Three gravitating masses, 1, 1 and 3

In the 3D continuum (ħ = 1), three particles with masses 1, 1 and 3 have
H = p₁²/2 + p₂²/2 + p₃²/6 − 1/r₁₂ − 3/r₁₃ − 3/r₂₃.
E is the bottom of the spectrum at zero total momentum, with no exchange symmetry imposed.

Final and intermediate bounds are rounded outwards (lower ones down, upper ones up), with their coefficients rounded in the safe direction. Gaps come from the printed bounds.

1. Pairs. If the momentum k is conjugate to a separation r, then ak² − g/r is a hydrogen atom, so at least −g²/(4a). A sum of such terms is at least the sum of their minima. If each particle splits its kinetic energy equally among its pairs, they get a = 1/2, 1/3, 1/3, and E ≥ −(1/(1/2) + 2·9/(1/3))/4 = −14.

2. Pairs at zero total momentum. Each of these momenta is conjugate to its pair's separation, and is squared using p₁ + p₂ + p₃ = 0:
k₁₂ = p₁/2 − p₂/2, k₁₂² = p₁²/2 + p₂²/2 − p₃²/4
k₁₃ = 0.8p₁ − p₃/5, k₁₃² = 0.8p₁² − 0.16p₂² + p₃²/5
k₂₃ = 0.8p₂ − p₃/5, k₂₃² = −0.16p₁² + 0.8p₂² + p₃²/5
The kinetic energy is at least 0.26k₁₂² + 0.578k₁₃² + 0.578k₂₃², term by term:
p₁²: (1/2)·0.26 + 0.8·0.578 − 0.16·0.578 ≤ 1/2
p₂²: (1/2)·0.26 − 0.16·0.578 + 0.8·0.578 ≤ 1/2
p₃²: −(1/4)·0.26 + 0.2·0.578 + 0.2·0.578 ≤ 1/6
So E ≥ −(1/0.26 + 2·9/0.578)/4 ≥ −8.748.

3. Local energy. The positive ψ = exp(−r₁₂/2 − 9r₁₃/4 − 9r₂₃/4) cancels every 1/r, and by Barta's inequality E is at least the least value of
Hψ/ψ = −1/4 − 27/8 − 27/8 − (9/8)·cos θ₁ − (9/8)·cos θ₂ − (27/16)·cos θ₃,
where θᵢ is the triangle's angle at i. With unit vectors eᵢ along the opposite sides, taken round the triangle, Σ wᵢ cos θᵢ = w₁w₂w₃(Σ 1/wᵢ² − |Σ eᵢ/wᵢ|²)/2. Dropping the square leaves ((27/16)·(9/8)/(9/8) + (27/16)·(9/8)/(9/8) + (9/8)·(9/8)/(27/16))/2 = 33/16. So E ≥ −9.063.

4. A trial state. Any state's mean energy bounds E from above. Put r₁₂ = x + y, r₁₃ = x + z, r₂₃ = y + z, with volume r₁₂r₁₃r₂₃ dx dy dz. For the weight exp(−αx − βy − γz), let Π = αβγ. In units of 1/Π³, the overlap (the integral of 1) is 2(α + β + γ)(αβ + αγ + βγ) − 4Π, and the integral of 1/r₁₂ is 2α²β² + (α + β + γ)Π. By parts, ψ = e^(−F) has ⟨p²⟩ = ⟨∇²F⟩/2. Take ψ = exp(−r₁₂/2 − 2r₁₃ − 2r₂₃).
ψ² has (α, β, γ) = (5, 5, 8), Π = 200 and overlap 2·18·105 − 4·200 = 2980. 1/r₁₂ gives 2·25² + 3600 = 4850, 1/r₁₃ gives 2·40² + 3600 = 6800 and 1/r₂₃ gives 2·40² + 3600 = 6800.
Then p₁² gives (1/2)·4850 + 2·6800 = 16025, p₂² gives (1/2)·4850 + 2·6800 = 16025 and p₃² gives 2·6800 + 2·6800 = 27200. The kinetic energy is (1/2)·16025 + (1/2)·16025 + (1/6)·27200 = 61675/3 and the net attraction is 4850 + 3·6800 + 3·6800 = 45650.
Multiplying the exponents by λ gives ⟨H⟩ ≤ 6.8988λ² − 15.318λ. At λ ≈ 1.110, E ≤ −15.318²/(4·6.8988) ≤ −8.502.

Result: −8.748 ≤ E ≤ −8.502. Relative to the trial state's total binding, 8.502, the gaps are 64.7% (equal shares), 2.9% (tuned shares) and 6.6% (local energy). A large basis gives −8.509 (uncertified), 0.239 above the lower bound and 0.007 below the upper.

In the trial state at λ = 1.110, ⟨p₁²⟩ ≈ 6.6256, ⟨p₂²⟩ ≈ 6.6256 and ⟨p₃²⟩ ≈ 11.246. The pair terms of step 2 then average:
12: 0.26·3.8141 − 1.8065 ≈ −0.815, against the minimum −0.962
13: 0.578·6.4896 − 3·2.5329 ≈ −3.848, against the minimum −3.893
23: 0.578·6.4896 − 3·2.5329 ≈ −3.848, against the minimum −3.893

Second case. Three particles with masses 1, 1 and 3 have
H = p₁²/2 + p₂²/2 + p₃²/6 − 1/r₁₂ − 1/r₁₃ − 1/r₂₃.

1. Pairs. If each particle splits its kinetic energy equally among its pairs, they get a = 1/2, 1/3, 1/3, and E ≥ −(1/(1/2) + 2/(1/3))/4 = −2.

2. Pairs at zero total momentum.
k₁₂ = p₁/2 − p₂/2, k₁₂² = p₁²/2 + p₂²/2 − p₃²/4
k₁₃ = 2p₁/3 − p₃/3, k₁₃² = 2p₁²/3 − 2p₂²/9 + p₃²/3
k₂₃ = 2p₂/3 − p₃/3, k₂₃² = −2p₁²/9 + 2p₂²/3 + p₃²/3
The kinetic energy is at least 7k₁₂²/12 + 15k₁₃²/32 + 15k₂₃²/32, term by term:
p₁²: (1/2)(7/12) + (2/3)(15/32) − (2/9)(15/32) = 1/2
p₂²: (1/2)(7/12) − (2/9)(15/32) + (2/3)(15/32) = 1/2
p₃²: −(1/4)(7/12) + (1/3)(15/32) + (1/3)(15/32) = 1/6
So E ≥ −(1/(7/12) + 2/(15/32))/4 = −157/105 ≥ −1.496.

3. Local energy. The positive ψ = exp(−r₁₂/2 − 3r₁₃/4 − 3r₂₃/4) cancels every 1/r, and by Barta's inequality E is at least the least value of
Hψ/ψ = −1/4 − 3/8 − 3/8 − (3/8)·cos θ₁ − (3/8)·cos θ₂ − (3/16)·cos θ₃,
where θᵢ is the triangle's angle at i. With unit vectors eᵢ along the opposite sides, taken round the triangle, Σ wᵢ cos θᵢ = w₁w₂w₃(Σ 1/wᵢ² − |Σ eᵢ/wᵢ|²)/2. Here that vector's length is at least 16/3 − 8/3 − 8/3 ≥ 0, so the cosine terms are largest on a line with particle 3 in the middle, where they give 3/8 + 3/8 − 3/16 = 9/16. So E ≥ −1.563.

4. A trial state. Take ψ = exp(−r₁₂/2 − r₁₃ − r₂₃).
ψ² has (α, β, γ) = (3, 3, 4), Π = 36 and overlap 2·10·33 − 4·36 = 516. 1/r₁₂ gives 2·9² + 360 = 522, 1/r₁₃ gives 2·12² + 360 = 648 and 1/r₂₃ gives 2·12² + 360 = 648.
Then p₁² gives (1/2)·522 + 648 = 909, p₂² gives (1/2)·522 + 648 = 909 and p₃² gives 648 + 648 = 1296. The kinetic energy is (1/2)·909 + (1/2)·909 + (1/6)·1296 = 1125 and the net attraction is 522 + 648 + 648 = 1818.
Multiplying the exponents by λ gives ⟨H⟩ ≤ 2.1803λ² − 3.5232λ. At λ ≈ 0.8080, E ≤ −3.5232²/(4·2.1803) ≤ −1.423.

Result: −1.496 ≤ E ≤ −1.423. Relative to the trial state's total binding, 1.423, the gaps are 40.5% (equal shares), 5.1% (tuned shares) and 9.8% (local energy). A large basis gives −1.426 (uncertified).

Since ⟨k²⟩ ≥ ⟨1/r⟩², step 2 also shows that the true ground state has Σ a(⟨1/r⟩ − g/(2a))² ≤ 1.496 − 1.423 = 0.073. Hence
⟨1/r₁₂⟩ lies within √(0.073/(7/12)) of 1/(2·(7/12)), so between 0.503 and 1.211; the trial state has 0.817.
⟨1/r₁₃⟩ lies within √(0.073/(15/32)) of 1/(2·(15/32)), so between 0.67 and 1.47; the trial state has 1.01.
⟨1/r₂₃⟩ lies within √(0.073/(15/32)) of 1/(2·(15/32)), so between 0.67 and 1.47; the trial state has 1.01.